Ground-state bootstrap of a soft mode with three components

On the whole of ℝ³, with ħ = 1, H = ½(p_x² + p_y² + p_z²) + V and
  V = −0.5(x² + y² + z²) + 0.5(x² + y² + z²)² − (x²y² + x²z² + y²z²) + 3x² + 0.5xyz.
Bound the ground energy E₀ on both sides.

Bounds, including derived ones, are rounded outwards (lower ones down, upper ones up). Widths, growth factors and percentages come from the printed numbers, and keep two significant digits.

Expanded, V = 0.5x⁴ + 0.5y⁴ + 0.5z⁴ + 0.5xyz + 2.5x² − 0.5y² − 0.5z². The ground state is invariant under (y, z) → (−y, −z), (x, z) → (−x, −z) and (y, z) → (z, y). The partial derivatives of V are
  V_x = 2x³ + 0.5yz + 5x
  V_y = 2y³ + 0.5xz − y
  V_z = 2z³ + 0.5xy − z
Stationarity, ⟨[H, O]⟩ = 0, gives
  O = xp_x: ⟨p_x²⟩ = 2⟨x⁴⟩ + 0.5⟨xyz⟩ + 5⟨x²⟩
  O = yp_y: ⟨p_y²⟩ = 2⟨y⁴⟩ + 0.5⟨xyz⟩ − ⟨y²⟩
So E₀ = ⟨ε⟩, with ε = 1.5x⁴ + 1.5y⁴ + 1.5z⁴ + 1.25xyz + 5x² − y² − z².

Every state has ⟨O†O⟩ ≥ 0, and the ground state also has ⟨O†[H, O]⟩ ≥ 0, as O cannot lower its energy. For O = ∂_x + W, with a polynomial W, these are ⟨P⟩ ≥ 0 and ⟨N⟩ ≥ 0, where
  P = xV_x + W² − W_x, N = ½V_xx − 2WV_x + 0.5|∇W|², and likewise in the other variables.

From below:
  O = ∂_x + 2.3x + 0.1yz: P₁ = 2x⁴ + 0.01y²z² + 0.96xyz + 10.29x² − 2.3
  O = ∂_y + 0.7y + 0.1xz: P₂ = 0.01x²z² + 2y⁴ + 0.64xyz − 0.51y² − 0.7
  O = ∂_z + 0.7z + 0.1xy: P₃ = 0.01x²y² + 2z⁴ + 0.64xyz − 0.51z² − 0.7
  ε − 0.5P₁ − 0.5P₂ − 0.5P₃ = 0.5x⁴ − 0.005x²y² − 0.005x²z² + 0.5y⁴ − 0.005y²z² + 0.5z⁴ + 0.13xyz − 0.145x² − 0.745y² − 0.745z² + 1.85
This equals 1.2 + Σ vᵀGv, where the positive pivots of G's Gaussian elimination show that it is a sum of squares:
  v = (z², y², x², 1), G = [0.5, −0.0275, −0.0025, −0.3725; −0.0275, 0.5, −0.0025, −0.3725; −0.0025, −0.0025, 0.5, −0.1225; −0.3725, −0.3725, −0.1225, 0.65], pivots ≈ 0.50, 0.50, 0.50, 0.031
  v = (yz, x), G = [0.05, 0.065; 0.065, 0.1], pivots ≈ 0.050, 0.016
Hence E₀ ≥ 1.2.

From above:
  O = ∂_x + 2.6x: N₄ = −10.4x⁴ − 2.6xyz − 23x² + 5.88
  O = ∂_y + 2.4y: N₅ = −9.6y⁴ − 2.4xyz + 7.8y² + 2.38
  O = ∂_z + 2.4z: N₆ = −9.6z⁴ − 2.4xyz + 7.8z² + 2.38
  −ε − 0.21N₄ − 0.17N₅ − 0.17N₆ = 0.684x⁴ + 0.132y⁴ + 0.132z⁴ + 0.112xyz − 0.17x² − 0.326y² − 0.326z² − 2.044
This equals −2.54 + Σ vᵀGv:
  v = (z², y², x², 1), G = [0.132, 0, 0, −0.1775; 0, 0.132, −0.06, −0.163; 0, −0.06, 0.684, −0.085; −0.1775, −0.163, −0.085, 0.496], pivots ≈ 0.13, 0.13, 0.66, 0.017
  v = (xy, z), G = [0.12, 0.056; 0.056, 0.029], pivots ≈ 0.12, 0.0029
Hence E₀ ≤ 2.54.

Give weight 1 to x, y and z and weight 2 to each momentum. Both conditions, for all O up to a total weight, and stationarity, for products of two such O, form a semidefinite program in the moments. Its least and greatest ⟨H⟩ bound E₀, and its duals are checked exactly. The width between the bounds is relative to the zero-point energy, E₀ − min V ≈ 2.10.

constraints | free moments | lower | upper | width | seconds
⟨V⟩ with position moments only | 7 | −0.2565 | none | — | 0.03
weight 2, without ⟨O†[H, O]⟩ ≥ 0 | 7 | 1.27 | none | — | 0.04
weight 2 (13 operators) | 9 | 1.27 | 2.48 | 0.58 | 0.07
weight 3 (32 operators) | 23 | 1.8301 | 1.95 | 0.057 | 0.1
weight 4 (71 operators) | 44 | 1.839516 | 1.8428 | 0.0016 | 0.6
weight 5 (140 operators) | 85 | 1.83957644 | 1.8395868 | 4.9×10⁻⁶ | 3
weight 6 (259 operators) | 142 | 1.83957669 | 1.83957680 | 5.2×10⁻⁸ | 24

Trial states give E₀ ≤ 1.8418 (Hartree product) and E₀ ≤ 1.83957673 (24 oscillator states a variable). The bootstrap's upper bound passes the first at weight 5.

With constraints left out at weight 4, each bound's distance from the opposite end of the best interval, [1.83957669, 1.83957673], grows by the factor in brackets:

restriction | lower | upper
no product of two momenta | 1.83903 (×9.0) | 1.8428 (×1.0)
no O above weight 2 mixes variables | 1.83932 (×4.2) | 1.860 (×6.3)
no O above weight 2 mixes three variables | 1.839506 (×1.2) | 1.8430 (×1.1)
⟨O†O⟩ only without momenta | 1.40 (×7200) | 2.07 (×71)
no O of weight 4 acts on y or z | 1.8302 (×150) | 1.940 (×31)

The same constraints bound other means. The further columns are uncertified.

mean of | certified at weight 4 | a loose optimum at weight 2, without ⟨O†[H, O]⟩ ≥ 0 | Hartree product state
x² | [0.20181, 0.20186] | 0.22 | 0.20
y² | [0.4476, 0.4526] | 0.74 | 0.45
x²y² | [0.0905, 0.0917] | 0.16 | 0.091
y²z² | [0.2003, 0.2072] | 0.55 | 0.20
x⁴ | [0.11883, 0.11890] | 0.047 | 0.12
p_x² | [1.24251, 1.24256] | 1.16 | 1.24

The covariance of x² and y² is in [−0.0009, 0.0014], which leaves its sign open. A Gaussian with variances 0.2, 0.41 and 0.41 gives E₀ ≤ 1.8891, above the best upper bound by 2.4% of the zero-point energy. The harmonic approximation min V + ½Σω, with min V ≈ −0.256 and ω ≈ 1.40, 1.45, 2.26, gives 2.299, which is provably too high.